Moment hierarchy for a compass-type model on the bilayer square lattice, K = (1, 1)

Spins 1/2 with Pauli matrices σ = (X, Y, Z) sit on the infinite bilayer square lattice. Its 2D cell has four sites (A1 to A4), and A2(0,−1) is A2 shifted by (0,−1) cells. Each cell's ten bonds form two symmetry classes:
class 1, K₁ = 1: x-bonds A1–A2, A1–A2(0,−1), A3–A4(1,0), A3–A4(1,1); y-bonds A1–A2(−1,0), A1–A2(−1,−1), A3–A4, A3–A4(0,1) (in a layer, making separate nets)
class 2, K₂ = 1: z-bonds A1–A4, A2–A3 (rungs, making dimers)
H = Σ K σᵞᵢσᵞⱼ counts each bond once. Here γ is the bond's own axis. Bound the ground-state energy per site, e.

Bounds and proved ranges are rounded outwards (lower ends down, upper ends up), and a tiny safety margin can shift even round values. Gaps and percentages come from the printed numbers.

Let k₁, k₂ be the means of ⟨σᵞσᵞ⟩ over each class. Then e = 2k₁ + 0.5 k₂. A symmetry that permutes the bonds' axes permutes X, Y and Z with them, by a rotation that includes time reversal if the permutation is odd. Squares give a first bound. Products are symmetrized, so that anticommuting strings cancel, and a string outside H is bounded by ±1.
Call A1 site 0 and A2, A2(0,−1), A2(−1,0), A2(−1,−1), A4 sites 1 to 5, with T₁ = X₀X₁+X₀X₂+Y₀Y₃+Y₀Y₄ and T₂ = Z₀Z₅. For V = 3 + T₁ + T₂,
  0 ≤ V² = 9 + 6T₁ + 6T₂ + T₁² + 2T₁T₂ + T₂².
On average T₁ = 4k₁, T₂ = k₂, T₁² ≤ 8, T₁T₂ = 0 and T₂² = 1, so 24k₁ + 6k₂ ≥ −18.
Multiplying by 1/12 gives e ≥ −1.5000.

Any state bounds e from above. These repeat a unit along the given cell vectors, perhaps with commuting or disjoint gates on top, so that interval arithmetic can evaluate them on the infinite lattice.
optimized unit | repeated by | e ≤
four unentangled spins | (1,0) (0,1) | −1 + 10⁻⁶
four spins with 10 commuting gates exp(−iθSᶻSᶻ), one a bond, in local axes | (1,0) (0,1) | −1.1763
one 16-site cluster | (2,−2) (1,1) | −1.1438
one 16-site cluster joined by four 4-site gates | (2,0) (0,2) | −1.1948

The matrix ⟨P†Q⟩ over any list of operators is positive semidefinite in every state. A ground state averaged over symmetries keeps its energy, so entries can be equated under translations and 16 point operations, and many vanish or coincide by spin symmetries and time reversal. Optimizing over the remaining entries, or moments, is a semidefinite program, whose dual certificate is verified in interval arithmetic. The list is centred on A1, with 1 included, and reach is the sum of an operator's sites' distances from the centre, in bonds. For example, with A1, A2, A2(−1,0), A4 as sites 0 to 3, the matrix's real part includes
P \ Q | X₀ | X₁ | iY₀Z₃ | iZ₀Y₂
X₀ | 1 | k₁ | −k₂ | k₁
X₁ | k₁ | 1 | 0 | 0
iY₀Z₃ | −k₂ | 0 | 1 | 0
iZ₀Y₂ | k₁ | 0 | 0 | 1

rung | operators added (how many) | moments | e ≥ | relative gap to −1.1948 | uncertified k₁, k₂ | seconds
1 | X, Y, Z to reach 1 (18); H's own bond strings to reach 1 (5) | 4 | −1.5001 | 26% | −0.67, −0.33 | <0.1
2 | X, Y, Z to reach 7 (594); H's own bond strings to reach 9 (205) | 396 | −1.5001 | 26% | −0.67, −0.33 | 1
3 | other Pauli strings on bonds to reach 7 (1000) | 600 | −1.2901 | 8.0% | −0.57, −0.30 | 2
4 | products of spins two steps apart to reach 2 (198) | 1030 | −1.2753 | 6.7% | −0.56, −0.30 | 3
5 | three-spin products to reach 3 (810) | 1346 | −1.2586 | 5.3% | −0.55, −0.31 | 5
6 | X, Y, Z to reach 8 (774); H's own bond strings to reach 11 (305); other Pauli strings on bonds to reach 15 (4520); products of spins two steps apart to reach 6 (1908); three-spin products to reach 5 (1836) | 5739 | −1.2486 | 4.5% | −0.55, −0.30 | 110
Three-spin products live on connected triples.

Starting from rung 5's −1.2586, each group of operators is either dropped or extended by one shell, and the extensions' gains were used to choose rung 6:
operators | e ≥ if dropped | next reach (how many) | moments | e ≥ if extended
X, Y, Z | −1.2673 | 8 (774) | 1412 | −1.2583
H's own bond strings | −1.2600 | 11 (305) | 1618 | −1.2583
other Pauli strings on bonds | −1.2736 | 9 (1640) | 1505 | −1.2577
products of spins two steps apart | −1.2641 | 4 (828) | 1772 | −1.2538
three-spin products | −1.2753 | 4 (1026) | 1825 | −1.2585
Dropping three-spin products costs most, 0.0167 or 26% of that rung's gap. Of the extensions that were run, that of products of spins two steps apart gains most, 0.0048 or 7.5% of that rung's gap.

Rung 6 raises the −1.5000 worked out above to −1.2486, with a separate certificate that isn't printed. So −1.2486 ≤ e ≤ −1.1948, which is 0.1948 to 0.2486 below the unentangled state's −1. Diagonalizing 16 sites with periods (2,0) (0,2) gives an uncertified −1.2834, which the lower bound rules out for the infinite lattice. Minimizing and maximizing a mean under rung 5 and e ≤ −1.1948 bounds it too.
symmetry-averaged mean | rung 6, uncertified | best trial state | proved range
k₁ | −0.548 | −0.534 | −0.589 to −0.453
k₂ | −0.305 | −0.254 | −0.575 to −0.034

At other values of K₂, rung 5 and a state with commuting gates, its repeating unit and angles chosen afresh for each row, give these bounds, beside the rung's uncertified means:
K₂ | e ≥ | e ≤ | relative gap | k₁ | k₂
0.25 | −1.1842 | −1.1245 | 5.3% | −0.59 | −0.09
0.5 | −1.1999 | −1.1349 | 5.7% | −0.58 | −0.16
0.75 | −1.2248 | −1.1521 | 6.3% | −0.57 | −0.23
1.25 | −1.3014 | −1.2074 | 7.8% | −0.53 | −0.38
1.5 | −1.3531 | −1.2454 | 8.6% | −0.51 | −0.45
2 | −1.4820 | −1.3424 | 10% | −0.45 | −0.58